Orientation of 1,1,1-trichloro-2,2,2-trifluoroethane in 100 kV/cm

Treat 1,1,1-trichloro-2,2,2-trifluoroethane (SMILES FC(F)(F)C(Cl)(Cl)Cl) as a rigid symmetric top with B = 1.094 GHz. A static field of 100 kV/cm acts on its dipole of 0.65 D (B3LYP/def2-SVPD). The coupling is 0.5034 GHz per D·kV/cm. In units of B, rounded, with constants dropped and nuclear spin ignored,

H = J² − 29.9 cos θ,

where θ is the angle between axis and field. The angular momentum J has projection M = 1 on the field and K = 1 on the axis. Bound the lowest energy E in this sector, and its ⟨cos θ⟩. All claims are about this model, not about experiment.

Bounds, including derived ones and the tabulated min U and max U, are rounded outwards (lower ones down, upper ones up). Slacks come from the printed numbers.

Put c = cos θ and write the state's θ dependence as (1 + c)f(c). Then H takes f to −(1 − c²)f″ + (−2 + 4c)f′ + (2 − 29.9c)f. Dropping the derivatives gives E ≥ −27.90, from c = 1. The field-free state f = 1 has ⟨c⟩ = 0.5 and ⟨c²⟩ = 0.4, so E ≤ −12.950.

For f = exp(∫W dc) the local energy is

U = 2 − 29.9c + (−2 + 4c)W − (1 − c²)(W′ + W²),

and Barta's inequalities put E between its least and greatest values on [−1, 1]. The least is concave in W, so finding a good polynomial W is a convex problem.

W = 3.15 gives U = −14.2225 − 17.3c + 9.9225c², with minimum −21.763 at c = 0.87.

W = 3.7987 − 0.656c gives U ≈ −19.37152 − 8.40931c + 10.71979c² − 4.98389c³ + 0.43034c⁴, with minima −21.6151 at c = 0.76 and −21.6146 at c = 1.

W = 4.01337 − 1.10554c + 0.24129c² gives U ≈ −21.028339 − 3.244138c + 6.937868c² − 6.892631c³ + 3.10077c⁴ − 0.533511c⁵ + 0.058221c⁶, with minima −21.60291 at c = 0.61 and −21.60291 at c = 0.93.

In the table, Ritz's upper bound uses a polynomial f of one degree more than W. Degree 25 gives E ≤ −21.60162910, which is 8.65 below the field-free state's energy. Slack is the distance from min U up to that bound, relative to 8.65. The moments are those of the dual optimum, an uncertified distribution on the lowest points of U.

degree of W | min U | slack | max U | Ritz | ⟨c⟩ | ⟨c²⟩ | time
0 | −21.77 | 1.9% | 13 | −19.4 | 0.873 | 0.763 | 40 ms
1 | −21.616 | 0.17% | 6 | −21.18 | 0.872 | 0.775 | 60 ms
2 | −21.6030 | 0.016% | 0 | −21.547 | 0.872 | 0.775 | 80 ms
3 | −21.60183 | 0.0023% | −4 | −21.5973 | 0.872 | 0.776 | 100 ms
5 | −21.6016359 | 7.9×10⁻⁵% | −9 | −21.6016221 | 0.872 | 0.776 | 200 ms

The state of degree 25 has ⟨c⟩ = 0.872 and ⟨c²⟩ = 0.776. Altogether −21.6016359 ≤ E ≤ −21.60162910, or about −23.63 GHz for 1,1,1-trichloro-2,2,2-trifluoroethane. Barta's lower bound is closer than Ritz's upper one in every row. The constant W = 29.9/4 would make U flat, and the bound exact, if the cos²θ coupling were W² ≈ 55.9 in place of 0.

E is concave in the coupling x = 29.9 of cos θ, with slope −⟨cos θ⟩. Lower bounds on either side (each from its own W), with the Ritz bound at x (rounded up), therefore enclose the slope. W of degree 0 gives E ≥ −13.16 at x = 19.9 and E ≥ −30.6 at 39.9, so (−13.16 + 21.6)/10 ≤ ⟨cos θ⟩ ≤ (−21.6 + 30.6)/10, or 0.844 ≤ ⟨cos θ⟩ ≤ 0.900. W of degree 1 gives E ≥ −19.01 at x = 26.9 and E ≥ −24.24 at 32.9, so (−19.01 + 21.601)/3 ≤ ⟨cos θ⟩ ≤ (−21.601 + 24.24)/3, or 0.863 ≤ ⟨cos θ⟩ ≤ 0.880. W of degree 5 gives E ≥ −21.514452 at x = 29.8 and E ≥ −21.688841 at 30, so (−21.514452 + 21.601629)/0.1 ≤ ⟨cos θ⟩ ≤ (−21.601629 + 21.688841)/0.1, or 0.87177 ≤ ⟨cos θ⟩ ≤ 0.87212. The mean dipole of 1,1,1-trichloro-2,2,2-trifluoroethane along the field is between 0.56665 and 0.56688 D.

Gaps and ratios use the printed bounds unless stated. Intermediate decimals and uncertified values are each rounded from full precision. The final lower bound is the table's at degree 5.